Quantum Max Cut on a graph with 7 vertices and 12 edges

On 7 qubits, hᵢⱼ = (1 − SWAPᵢⱼ)/2 projects on a singlet. Bound the top eigenvalue λ of Σ hᵢⱼ over the 12 edges 1–2, 1–3, 2–3, 2–5, 2–6, 3–4, 3–7, 4–5, 4–7, 5–6, 5–7, 6–7.

Bounds are rounded outwards (lower ones down, upper ones up). Percentages come from the printed bounds, and the share of λ that the matching achieves is rounded down.

Any state's score bounds λ from below. A maximum cut, {1,2,4,7} | {3,5,6}, misses 1–2, 4–7, 5–6, and scores 9/2 as a product state. Singlets on the matching 2–6, 3–7, 4–5 leave 1/4 on the other edges, and score 3 + 9/4 = 5.25.

From above, a star of d edges has Σh ≤ (d+1)/2, so the positive parts of 2⟨h⟩ − 1 form a fractional matching. Its dual, yᵢ + yⱼ ≥ 1 with y = 1/2 on every vertex, gives λ ≤ (12 + 3.5)/2 = 7.75.

Squares of Hermitian operators are nonnegative, and expand by h² = h and {hᵢⱼ, hᵢₖ} = (hᵢⱼ + hᵢₖ − hⱼₖ)/2. Images are under (2 3)(4 6)(5 7).
  (9 − 4(h₂₅ + h₅₇) − 5h₄₅ − h₅₆)² = 81 − 36(h₂₅ + h₅₇) − 42.5h₄₅ − 10.5h₅₆ − 10(h₂₄ + h₄₇) − 2(h₂₆ + h₆₇) − 8h₂₇ − 2.5h₄₆, weight 1, 2 images
  (3 − 2(h₂₆ + h₆₇) − h₅₆)² = 9 − 5(h₂₆ + h₆₇) − 3h₅₆ − (h₂₅ + h₅₇) − 2h₂₇, weight 9, 2 images
  (3 − 2(h₁₂ + h₁₃ + h₂₃))² = 9 − 6(h₁₂ + h₁₃ + h₂₃), weight 15
  (3 − 2(h₂₅ + h₂₆ + h₅₆))² = 9 − 6(h₂₅ + h₂₆ + h₅₆), weight 7, 2 images
The weighted sum is ≥ 0, with constant 2×81 + 2×9×9 + 15×9 + 2×7×9 = 585. Dropping non-edges, each coefficient of −h should reach 90:
  1–2, 1–3: 15×6 = 90
  2–3: 15×6 = 90
  2–5, 3–7: 36 + 9×1 + 7×6 = 87, short by 3 each
  2–6, 3–4: 2 + 9×5 + 7×6 = 89, short by 1 each
  4–5, 6–7: 42.5 + 2 + 9×5 = 89.5, short by 0.5 each
  4–7, 5–6: 10 + 10.5 + 9×3 + 7×6 = 89.5, short by 0.5 each
  5–7: 2×36 + 2×9×1 = 90
Since h ≤ 1, λ ≤ (585 + 10)/90 < 6.6112.

Diagonalization certifies 6.13350 ≤ λ ≤ 6.13351. Measured from the lower end, the stars are 26% off and these squares 7.8%. At level k of a hierarchy, a semidefinite program finds the best sum of squares of degree-k polynomials in Paulis or swaps:
  Pauli level 1 (12 moments): λ ≤ 7.9061, 29% off
  swap level 1 (69 moments): λ ≤ 6.2597, 2.1% off
  Pauli level 2 (69 moments): λ ≤ 6.1687, 0.57% off
  swap level 2 (125 moments, 0.7 s): λ ≤ 6.13351, <0.001% off

Uncertified ⟨h⟩ at swap level 1 (in brackets, the top eigenstate), for one edge of each symmetry class: 0.49 (0.37) on 1–2, 0.48 (0.58) on 2–3, 0.57 (0.56) on 2–5, 0.63 (0.68) on 2–6, 0.77 (0.76) on 4–5, 0.22 (0.14) on 4–7, 0.43 (0.52) on 5–7. The relaxation puts 7.665 on the 21 pairs within {1…7}, where a total spin ≥ 1/2 allows (7 − 1)(7 + 3)/8 = 7.5. That constraint alone gives 6.2067, closing 42% of the gap.

Total spin 7/2 scores 0. For each lower total spin S, the top eigenvalue, and its bound from swap level 1 with ⟨hS²⟩ = S(S+1)⟨h⟩ imposed:
  S = 5/2, irrep [6,1], dimension 7 − 1 = 6: x/2 ≈ 3.085, where x³ − 13x² + 53x − 67 = 0; bound 3.086
  S = 3/2, irrep [5,2], dimension 21 − 7 = 14: 5.178; bound 5.201
  S = 1/2, irrep [4,3], dimension 35 − 21 = 14: 6.134; bound 6.178
Only S = 1/2 has a bound reaching λ.

By the printed squares alone, the matching achieves 5.25/6.6112 ≥ 79.4% of λ.